The Neumann gap of a polyomino of 17 squares

· A · · ·
B C D · ·
E F G H I
J K L M N
O P Q · ·

With ∂ψ/∂n = 0 on the boundary of these 17 unit squares, the continuum −∇² has λ₁ = 0. Bound λ₂. Where is its eigenfunction steepest?

Bounds are rounded outwards (lower ones down, upper ones up). Widths come from the printed bounds.

Let m be the mean of ψ on a square. Over adjacent pairs, Σ(m − m′)² ≤ ∫|∇ψ|², and the variance within the squares is at most ∫|∇ψ|²/π². Adding the variances between and within them gives 1/λ₂ ≤ 1/a + 1/π², where a is the gap of the squares' graph Laplacian.

Dropping BE, CF, JK, KL, LM, MN, OP and PQ leaves a tree. Join every pair of squares by its path. By Cauchy–Schwarz, 17/a is at most the largest total length of the paths through one link.

link | smaller side | sizes | each side's summed distances to it | total length
FG | EFJKOP | 6, 11 | 9, 20 | 6×11 + 11×9 + 6×20 = 285
DG | ABCD | 4, 13 | 5, 26 | 4×13 + 13×5 + 4×26 = 221
GH | HIMN | 4, 13 | 4, 27 | 4×13 + 13×4 + 4×27 = 212
CD | ABC | 3, 14 | 2, 39 | 3×14 + 14×2 + 3×39 = 187
EF | EJO | 3, 14 | 3, 34 | 3×14 + 14×3 + 3×34 = 186
EJ | JO | 2, 15 | 1, 48 | 2×15 + 15×1 + 2×48 = 141
HI | IN | 2, 15 | 1, 41 | 2×15 + 15×1 + 2×41 = 127
FK | KP | 2, 15 | 1, 37 | 2×15 + 15×1 + 2×37 = 119
GL | LQ | 2, 15 | 1, 32 | 2×15 + 15×1 + 2×32 = 109
JO | O | 1, 16 | 0, 63 | 16 + 63 = 79
IN | N | 1, 16 | 0, 56 | 16 + 56 = 72
AC | A | 1, 16 | 0, 54 | 16 + 54 = 70
BC | B | 1, 16 | 0, 54 | 16 + 54 = 70
KP | P | 1, 16 | 0, 52 | 16 + 52 = 68
LQ | Q | 1, 16 | 0, 47 | 16 + 47 = 63
HM | M | 1, 16 | 0, 43 | 16 + 43 = 59

So a ≥ 17/285 and λ₂ ≥ 0.0592. The full Laplacian has the diagonal (1, 2, 4, 2, 3, 4, 4, 3, 2, 3, 4, 4, 3, 2, 2, 3, 2). With 0.326 taken off it, the pivots are 0.674, 1.67, 1.59, 1.05, 1.72, 1.18, −0.527, 4.57, 1.46, 4.34, 5.25, 3.97, 2.01, 0.105, 0.777, 0.072, 0.835. Only G's is negative, so a > 0.326 and λ₂ ≥ 0.315. From above, try a bilinear ψ with these corner values:

  · −13 −13   ·   ·   ·
−13 −12  −9  −4   ·   ·
−12 −10  −5   4  19  24
−10  −8  −2   9  19  24
 −9  −7  −1   7  20  24
 −8  −6  −1   1   ·   ·

Summed from A to Q, ∫|∇ψ|² = (60 + 28 + 154 + 526 + 48 + 220 + 700 + 1000 + 150 + 30 + 222 + 552 + 804 + 124 + 30 + 184 + 240)/6 = 2536/3, ∫ψ² = (4998 + 4984 + 2992 + 700 + 3624 + 1516 + 430 + 6346 + 16716 + 2616 + 840 + 654 + 7206 + 17092 + 2040 + 598 + 192)/36 = 18386/9 and ∫ψ = −1/2. Without its mean, ψ gives λ₂ ≤ 0.414. On triangles of diameter h, Crouzeix–Raviart elements with Liu's correction, and conforming linear ones, give these lower and upper bounds:

h | edges | lower | upper | width/upper | time
1 | 112 | 0.348 | 0.412 | 16% | 9 ms
1/2 | 428 | 0.365 | 0.389 | 6.2% | 20 ms
1/4 | 1672 | 0.3718 | 0.3806 | 2.3% | 50 ms
1/8 | 6608 | 0.3743 | 0.3778 | 0.93% | 0.4 s (also bounding λ₃ to λ₆)

As the last mesh also gives λ₃ ≥ 0.539, the level is simple. An accurate trial state spends these percentages of its kinetic energy in each square, uncertified (rounding makes the sum 102%):

 ·  1  ·  ·  ·
 1  4  8  ·  ·
 1  6 16 18  3
 1  5 12 15  3
 1  3  4  ·  ·

G, H and M take 49% of it, on 18% of the area.